An acceptor in a spherical valence band without spin–orbit coupling under uniaxial strain

The Luttinger parameters are γ₁ = 1 and γ₂ = γ₃ = −0.1. With spin-1 matrices J, in effective atomic units, H = 0.3p² + 0.3(p·J)² − 0.25J_z² − 1/r. Enclose E, the lowest level with F_z = L_z + J_z = 0 and even parity, in the 3D continuum.

Bounds are rounded outwards (lower ones down, upper ones up), and each ε up to which W ≥ 0 is proved is rounded down. Gaps and percentages come from the printed numbers.

The bands' inverse masses are 1.2 and 0.6. At p = 0 the states J_z = 1, 0, −1 have energies −0.25, 0 and −0.25, so the lowest edge is E₀ = −0.25. The kinetic energy is ½p·Gp for a 9×9 matrix G, whose symmetric choice has eigenvalues 0, 0.9 (×5) and 1.5 (×3). The momenta commute, so 0.3iε_abc J_c can be added to G_ab for free, which makes them 0.6 (×6) and 1.8 (×3).

The kinetic energy is at least 0.3p², and the sector's lowest Coulomb level has n = 1, so E ≥ −1/(2·0.6·1²) − 0.25 ≥ −1.0834. From above, the trial function e^(−λr) with nℓ, m, spin = 1s, 0, 0 has ⟨H⟩ = 0.5λ² − λ, and λ = 1 gives E ≤ −0.5.

To prove E ≥ ε, show that H − ε has no negative eigenvalue. For a share t of the kinetic energy, write H − ε = [t(p² + λ²)/2 − 1/r] + W. The bracket is diagonal in the Sturmians, which are Coulomb functions with the common exponent λ and ⟨1/r⟩ = 1. Its entries are tλn − 1, with n = radial nodes + ℓ + 1, so only the first few are negative. W is a sum of squares ‖Xψ‖². Projecting each Xψ on a few Sturmians can only lower it, and leaves a finite matrix (Bazley–Fox).

Take t = 0.59, λ = 1.4 and ε = −0.8283, so that W = ½p·(G − 0.59)p + diag(0.0001, 0.2501, 0.0001). Drop the last term, which is positive. Let c₁ to c₁₀ be ψ's coefficients on (nℓ, m, spin) = (1s, 0, 0), (2s, 0, 0), (3s, 0, 0), (3d, 1, −1), (3d, 0, 0), (3d, −1, 1), (4s, 0, 0), (4d, 1, −1), (4d, 0, 0), (4d, −1, 1). The bracket is nonnegative on all others, and on these it gives
  −0.174c₁² + 0.652c₂² + 1.478c₃² + 1.478c₄² + 1.478c₅² + 1.478c₆² + 2.304c₇² + 2.304c₈² + 2.304c₉² + 2.304c₁₀².
Projected on n ≤ 3, the term in p·(G − t)p adds
  0.2583(c₁ + (√2/3)c₂ − (√3/3)c₃ − (20√2/41)c₄ + (40√6/123)c₅ − (20√2/41)c₆ − (1/3)c₇ − (20√3/123)c₈ + (40/123)c₉ − (20√3/123)c₁₀)²
  + 0.2870(c₂ − (√2/2)c₇ − (10√6/41)c₈ + (20√2/41)c₉ − (10√6/41)c₁₀)²
  + 0.3895(c₄ − 0.009111c₅ − 0.9627c₆ + (√6/6)c₈ − 0.003720c₉ − 0.3930c₁₀)²
  + 0.01247(c₅ − (10√3/31)c₆ + (√6/6)c₉ − (5√2/31)c₁₀)²
  + 0.02466(c₆ + (√6/6)c₁₀)²
  + 0.3246(c₈ − 0.009111c₉ − 0.9627c₁₀)²
  + 0.01039(c₉ − (10√3/31)c₁₀)²
  + 0.02055(c₁₀)².
The sum has the diagonal 0.0843, 0.996, 1.56, 1.99, 1.65, 1.99, 2.48, 2.82, 2.48, 2.82. Eliminating c₁₀ down to c₁ gives the pivots 2.82, 2.47, 2.78, 2.45, 1.97, 1.64, 1.93, 1.54, 0.918, 0.0091. With no negative pivots, E ≥ −0.8283.

Now every square is projected on n ≤ N + 1 and ℓ ≤ max ℓ + 1. The upper bound is Rayleigh–Ritz's on n ≤ N, with its own λ, and both are checked in interval arithmetic.
N | max ℓ | functions | λ | t | lower | upper | gap/binding | seconds, given λ
1 | 0 | 1 | 1.2 | 0.56 | −0.67 | −0.500 | 0.55 | 0.08
2 | 1 | 2 | 1.1 | 0.58 | −0.603 | −0.500 | 0.33 | 0.08
3 | 2 | 6 | 1 | 0.59 | −0.585 | −0.5571 | 0.090 | 0.08
5 | 4 | 17 | 1 | 0.59 | −0.5686 | −0.55982 | 0.028 | 0.1
7 | 5 | 31 | 1 | 0.59 | −0.5642 | −0.56050 | 0.012 | 0.1
10 | 6 | 64 | 1 | 0.59 | −0.5621 | −0.56059 | 0.0049 | 0.1
14 | 7 | 104 | 1 | 0.59 | −0.56125 | −0.560634 | 0.0020 | 0.2
20 | 8 | 200 | 1 | 0.59 | −0.56088 | −0.560642 | 7.7e-4 | 0.3
28 | 10 | 358 | 1 | 0.59 | −0.560735 | −0.560644 | 2.9e-4 | 0.7
40 | 13 | 634 | 1 | 0.59 | −0.560678 | −0.560644 | 1.1e-4 | 2
The binding energy obeys 0.310644 ≤ E₀ − E ≤ 0.310678, and relative gaps use its lower end. The earlier lower bounds fall short of the best upper one by 168% (heaviest mass) and 86% (the worked projection).

Keeping only the lowest angular momenta, at N = 20 and the same λ, with t searched afresh:
max ℓ | its weight in ψ at N = 40 (uncertified) | lower | upper
0 | 0.9149 | −0.5706 | −0.499
2 | 0.0849 | −0.56090 | −0.56052
4 | 1.7e-4 | −0.56088 | −0.560642
6 | 2.1e-7 | −0.56088 | −0.560642

At N = 20 and λ = 1, a small t leaves more Sturmians with tλn < 1, and a large t makes W ≥ 0 fail sooner:
t | 1/(tλ) | W ≥ 0 is proved up to ε = | lower
0.06 | 16.7 | −0.2800 | none found
0.1 | 10.0 | −0.3000 | −0.571
0.3 | 3.33 | −0.4000 | −0.5618
0.59 | 1.69 | −0.5450 | −0.56088

The best Ritz function's moments (uncertified), with the first trial's in brackets, are ⟨1/r⟩ ≈ 1.09 (1.00), ⟨r⟩ ≈ 1.42 (1.50), ⟨p²⟩ ≈ 1.39 (1.00) and ⟨J_z²⟩ ≈ 0.0651 (0).

Other levels, bounded the same way:
sector | level | lower | upper | level − E ≥ | ≤
F_z = 1, even | 1 | −0.79677 | −0.79672 | −0.23613 | −0.23604
F_z = 1, odd | 1 | −0.37402 | −0.37400 | 0.18662 | 0.18668
F_z = 0, odd | 1 | −0.43726 | −0.43724 | 0.12338 | 0.12344

Varying the coefficient of J_z²:
coefficient of J_z² | E₀ | binding at least | at most
0 | 0 | 0.54968 | 0.54973
−0.125 | −0.125 | 0.42912 | 0.42918
−0.25 | −0.25 | 0.31064 | 0.31068
−0.5 | −0.5 | 0.10067 | 0.10100
−1 | −1 | 0.06854 | 0.06855